A sum of squares for free fermions on a graph of six sites and six bonds

The c are fermion operators, and n = c†c. There are N particles. Enclose the lowest eigenvalue E₀ of
  (a) H = −2n₂ − (3c†₁c₂ − 2c†₂c₃ − c†₃c₄ − 2c†₄c₅ − 2c†₄c₆ + 3c†₅c₆ + h.c.); N = 4
  (b) H = 4n₂ + 4n₃ + 2n₅ + 2n₆ − (2c†₁c₂ + 2c†₂c₃ + 2c†₃c₄ − 2c†₄c₅ + 2c†₄c₆ − c†₅c₆ + h.c.); N = 2

Bounds are rounded outwards (lower ones down, upper ones up). Unless stated otherwise, percentages come from the rounded numbers as printed.

(a) The aim is to write the energy as a constant plus squares A†A, whose means cannot be negative. H is unchanged by complex conjugation and the site permutation (5 6). Average the ground state over the group that these generate, and write ≃ between operators that then have equal means. Then H ≃ −2n₂ − 6c†₁c₂ + 4c†₂c₃ + 2c†₃c₄ + 8c†₄c₅ − 6c†₅c₆. Take
  A₁ = 3c₁ − 3c₂ − 3c₃ − 2c₄ + 4c₅ − 4c₆
    A₁†A₁ = 9n₁ + 9n₂ + 9n₃ + 4n₄ + 16n₅ + 16n₆ − (9c†₁c₂ + 9c†₁c₃ + 6c†₁c₄ − 12c†₁c₅ + 12c†₁c₆ − 9c†₂c₃ − 6c†₂c₄ + 12c†₂c₅ − 12c†₂c₆ − 6c†₃c₄ + 12c†₃c₅ − 12c†₃c₆ + 8c†₄c₅ − 8c†₄c₆ + 16c†₅c₆ + h.c.) ≃ 9n₁ + 9n₂ + 9n₃ + 4n₄ + 32n₅ − 18c†₁c₂ − 18c†₁c₃ − 12c†₁c₄ + 18c†₂c₃ + 12c†₂c₄ + 12c†₃c₄ − 32c†₅c₆
  A₂ = 5c†₄ − 6c†₅ − 6c†₆
    A₂†A₂ = 97 − 25n₄ − 36n₅ − 36n₆ + (30c†₄c₅ + 30c†₄c₆ − 36c†₅c₆ + h.c.) ≃ 97 − 25n₄ − 72n₅ + 120c†₄c₅ − 72c†₅c₆
  A₃ = 8c†₁ + 10c†₂ − c†₃ − c†₄
    A₃†A₃ = 166 − 64n₁ − 100n₂ − n₃ − n₄ − (80c†₁c₂ − 8c†₁c₃ − 8c†₁c₄ − 10c†₂c₃ − 10c†₂c₄ + c†₃c₄ + h.c.) ≃ 166 − 64n₁ − 100n₂ − n₃ − n₄ − 160c†₁c₂ + 16c†₁c₃ + 16c†₁c₄ + 20c†₂c₃ + 20c†₂c₄ − 2c†₃c₄
  A₄ = 5c†₂ − 8c†₃ + 3c†₄
    A₄†A₄ = 98 − 25n₂ − 64n₃ − 9n₄ + (40c†₂c₃ − 15c†₂c₄ + 24c†₃c₄ + h.c.) ≃ 98 − 25n₂ − 64n₃ − 9n₄ + 80c†₂c₃ − 30c†₂c₄ + 48c†₃c₄
  (Σn − 4) ≃ −4 + n₁ + n₂ + n₃ + n₄ + 2n₅, whose mean is 0
Let W = A₁†A₁ + 2A₂†A₂ + A₃†A₃ + A₄†A₄ + 56(Σn − 4), and compare it with the energy term by term:
operator | coefficient in W | in 30H
c†₁c₂ | −18 − 160 = −178 | −180
c†₂c₃ | 18 + 20 + 80 = 118 | 120
c†₃c₄ | 12 − 2 + 48 = 58 | 60
c†₄c₅ | 2·120 = 240 | 240
c†₅c₆ | −32 + 2·(−72) = −176 | −180
n₂ | 9 − 100 − 25 + 56 = −60 | −60
n₁ | 9 − 64 + 56 = 1 | 0
c†₁c₃ | −18 + 16 = −2 | 0
c†₁c₄ | −12 + 16 = 4 | 0
c†₂c₄ | 12 + 20 − 30 = 2 | 0
n₃ | 9 − 1 − 64 + 56 = 0 | 0
n₄ | 4 + 2·(−25) − 1 − 9 + 56 = 0 | 0
n₅ | 32 + 2·(−72) + 56·2 = 0 | 0
1 | 2·97 + 166 + 98 + 56·(−4) = 234 | 0
So 30H ≃ W − 234 − n₁ − 2c†₁c₂ + 2c†₁c₃ − 4c†₁c₄ + 2c†₂c₃ − 2c†₂c₄ + 2c†₃c₄ − 4c†₅c₆. As ⟨W⟩ ≥ 0 and products of n's have means in [0, 1] and the other terms in [−½, ½], E₀ ≥ (−234 − 1 − 1 − 1 − 2 − 1 − 1 − 1 − 2)/30 = −122/15 ≥ −8.1334.

For an upper bound, take the state (unnormalized; a ket lists its sites' occupations, and its own creation operators stand in the order of those sites):
  2|111100⟩ − 3|111010⟩ − 3|111001⟩ + 4|110110⟩ + 4|110101⟩ − 4|101110⟩ − 4|101101⟩ − 4|011110⟩ − 4|011101⟩ on sites 1, 2, 3, 4, 5 and 6, with ⟨c†₁c₂⟩ = 16/59, ⟨c†₂c₃⟩ = −16/59, ⟨c†₃c₄⟩ = −12/59, ⟨c†₄c₅⟩ = ⟨c†₄c₆⟩ = −3/59, ⟨c†₅c₆⟩ = 57/118, ⟨n₂⟩ = 43/59
This gives −6·(16/59) + 4·(−16/59) + 2·(−12/59) + 8·(−3/59) − 6·(57/118) = −379/59 from the hopping and −2·(43/59) = −86/59 from the site terms. So ⟨H⟩ = −465/59 ≤ −7.8813.

Hence −8.1334 ≤ E₀ ≤ −7.8813, a gap of 3.9% of the energy that the trial state gains by hopping (6.424). Numerically (uncertified) E₀ ≈ −7.8937, so the lower bound has 95% of the slack. Of the unrounded lower bound's slack in the ground state, in shares rounded to add up, the squares in turn hold 12%, 3%, under 1%, 1%, and the leftover terms 84%.

(b) H is unchanged by complex conjugation. Average the ground state over the group that this generates, and write ≃ between operators that then have equal means. Then H ≃ 4n₂ + 4n₃ + 2n₅ + 2n₆ − 4c†₁c₂ − 4c†₂c₃ − 4c†₃c₄ + 4c†₄c₅ − 4c†₄c₆ + 2c†₅c₆. Take
  A₁ = 2c₁ − 7c₂ + 9c₃ − 4c₄ − 2c₅ + 2c₆
    A₁†A₁ = 4n₁ + 49n₂ + 81n₃ + 16n₄ + 4n₅ + 4n₆ − (14c†₁c₂ − 18c†₁c₃ + 8c†₁c₄ + 4c†₁c₅ − 4c†₁c₆ + 63c†₂c₃ − 28c†₂c₄ − 14c†₂c₅ + 14c†₂c₆ + 36c†₃c₄ + 18c†₃c₅ − 18c†₃c₆ − 8c†₄c₅ + 8c†₄c₆ + 4c†₅c₆ + h.c.) ≃ 4n₁ + 49n₂ + 81n₃ + 16n₄ + 4n₅ + 4n₆ − 28c†₁c₂ + 36c†₁c₃ − 16c†₁c₄ − 8c†₁c₅ + 8c†₁c₆ − 126c†₂c₃ + 56c†₂c₄ + 28c†₂c₅ − 28c†₂c₆ − 72c†₃c₄ − 36c†₃c₅ + 36c†₃c₆ + 16c†₄c₅ − 16c†₄c₆ − 8c†₅c₆
  A₂ = c₅ + c₆
    A₂†A₂ = n₅ + n₆ + (c†₅c₆ + h.c.) ≃ n₅ + n₆ + 2c†₅c₆
  A₃ = 2c₁ − 7c₂ + 4c₄ + 2c₅ − 2c₆
    A₃†A₃ = 4n₁ + 49n₂ + 16n₄ + 4n₅ + 4n₆ − (14c†₁c₂ − 8c†₁c₄ − 4c†₁c₅ + 4c†₁c₆ + 28c†₂c₄ + 14c†₂c₅ − 14c†₂c₆ − 8c†₄c₅ + 8c†₄c₆ + 4c†₅c₆ + h.c.) ≃ 4n₁ + 49n₂ + 16n₄ + 4n₅ + 4n₆ − 28c†₁c₂ + 16c†₁c₄ + 8c†₁c₅ − 8c†₁c₆ − 56c†₂c₄ − 28c†₂c₅ + 28c†₂c₆ + 16c†₄c₅ − 16c†₄c₆ − 8c†₅c₆
  A₄ = 2c†₃ + 6c†₄ − 3c†₅ + 3c†₆
    A₄†A₄ = 58 − 4n₃ − 36n₄ − 9n₅ − 9n₆ − (12c†₃c₄ − 6c†₃c₅ + 6c†₃c₆ − 18c†₄c₅ + 18c†₄c₆ − 9c†₅c₆ + h.c.) ≃ 58 − 4n₃ − 36n₄ − 9n₅ − 9n₆ − 24c†₃c₄ + 12c†₃c₅ − 12c†₃c₆ + 36c†₄c₅ − 36c†₄c₆ + 18c†₅c₆
  A₅ = 9c†₁ + 5c†₂ + 2c†₃
    A₅†A₅ = 110 − 81n₁ − 25n₂ − 4n₃ − (45c†₁c₂ + 18c†₁c₃ + 10c†₂c₃ + h.c.) ≃ 110 − 81n₁ − 25n₂ − 4n₃ − 90c†₁c₂ − 36c†₁c₃ − 20c†₂c₃
  (Σn − 2) = −2 + n₁ + n₂ + n₃ + n₄ + n₅ + n₆, whose mean is 0
Let W = A₁†A₁ + 17A₂†A₂ + A₃†A₃ + 3A₄†A₄ + A₅†A₅ + 74(Σn − 2):
operator | in W | in 36H
c†₁c₂ | −28 − 28 − 90 = −146 | −144
c†₂c₃ | −126 − 20 = −146 | −144
c†₃c₄ | −72 + 3·(−24) = −144 | −144
c†₄c₅ | 16 + 16 + 3·36 = 140 | 144
c†₄c₆ | −16 − 16 + 3·(−36) = −140 | −144
c†₅c₆ | −8 + 17·2 − 8 + 3·18 = 72 | 72
n₂ | 49 + 49 − 25 + 74 = 147 | 144
n₃ | 81 + 3·(−4) − 4 + 74 = 139 | 144
n₅ | 4 + 17 + 4 + 3·(−9) + 74 = 72 | 72
n₆ | 4 + 17 + 4 + 3·(−9) + 74 = 72 | 72
n₁ | 4 + 4 − 81 + 74 = 1 | 0
c†₁c₃ | 36 − 36 = 0 | 0
c†₁c₄ | −16 + 16 = 0 | 0
c†₁c₅ | −8 + 8 = 0 | 0
c†₁c₆ | 8 − 8 = 0 | 0
c†₂c₄ | 56 − 56 = 0 | 0
c†₂c₅ | 28 − 28 = 0 | 0
c†₂c₆ | −28 + 28 = 0 | 0
c†₃c₅ | −36 + 3·12 = 0 | 0
c†₃c₆ | 36 + 3·(−12) = 0 | 0
n₄ | 16 + 16 + 3·(−36) + 74 = −2 | 0
1 | 3·58 + 110 + 74·(−2) = 136 | 0
So 36H ≃ W − 136 − n₁ − 3n₂ + 5n₃ + 2n₄ + 2c†₁c₂ + 2c†₂c₃ + 4c†₄c₅ − 4c†₄c₆. Thus E₀ ≥ (−136 − 1 − 3 − 1 − 1 − 2 − 2)/36 = −73/18 ≥ −4.0556.

For an upper bound, take the state:
  |110000⟩ + 2|101000⟩ + 7|100100⟩ − 4|100010⟩ + 4|100001⟩ + |011000⟩ + 3|010100⟩ − 2|010010⟩ + 2|010001⟩ + |001100⟩ − |001010⟩ + |001001⟩ on sites 1, 2, 3, 4, 5 and 6, with ⟨c†₁c₂⟩ = 39/107, ⟨c†₂c₃⟩ = 9/107, ⟨c†₃c₄⟩ = 17/107, ⟨c†₄c₅⟩ = −35/107, ⟨c†₄c₆⟩ = 35/107, ⟨c†₅c₆⟩ = −21/107, ⟨n₂⟩ = 19/107, ⟨n₃⟩ = 8/107, ⟨n₅⟩ = ⟨n₆⟩ = 21/107
This gives −4·(39/107) − 4·(9/107) − 4·(17/107) + 4·(−35/107) − 4·(35/107) + 2·(−21/107) = −582/107 from the hopping and 4·(19/107) + 4·(8/107) + 4·(21/107) = 192/107 from the site terms. So ⟨H⟩ = −390/107 ≤ −3.6448.

Hence −4.0556 ≤ E₀ ≤ −3.6448, a gap of 7.6% of the energy that the trial state gains by hopping (5.439). Numerically E₀ ≈ −3.7130, so the lower bound has 83% of the slack. The squares hold 1%, 0%, 17%, 7%, 5%, and the leftover terms 70%.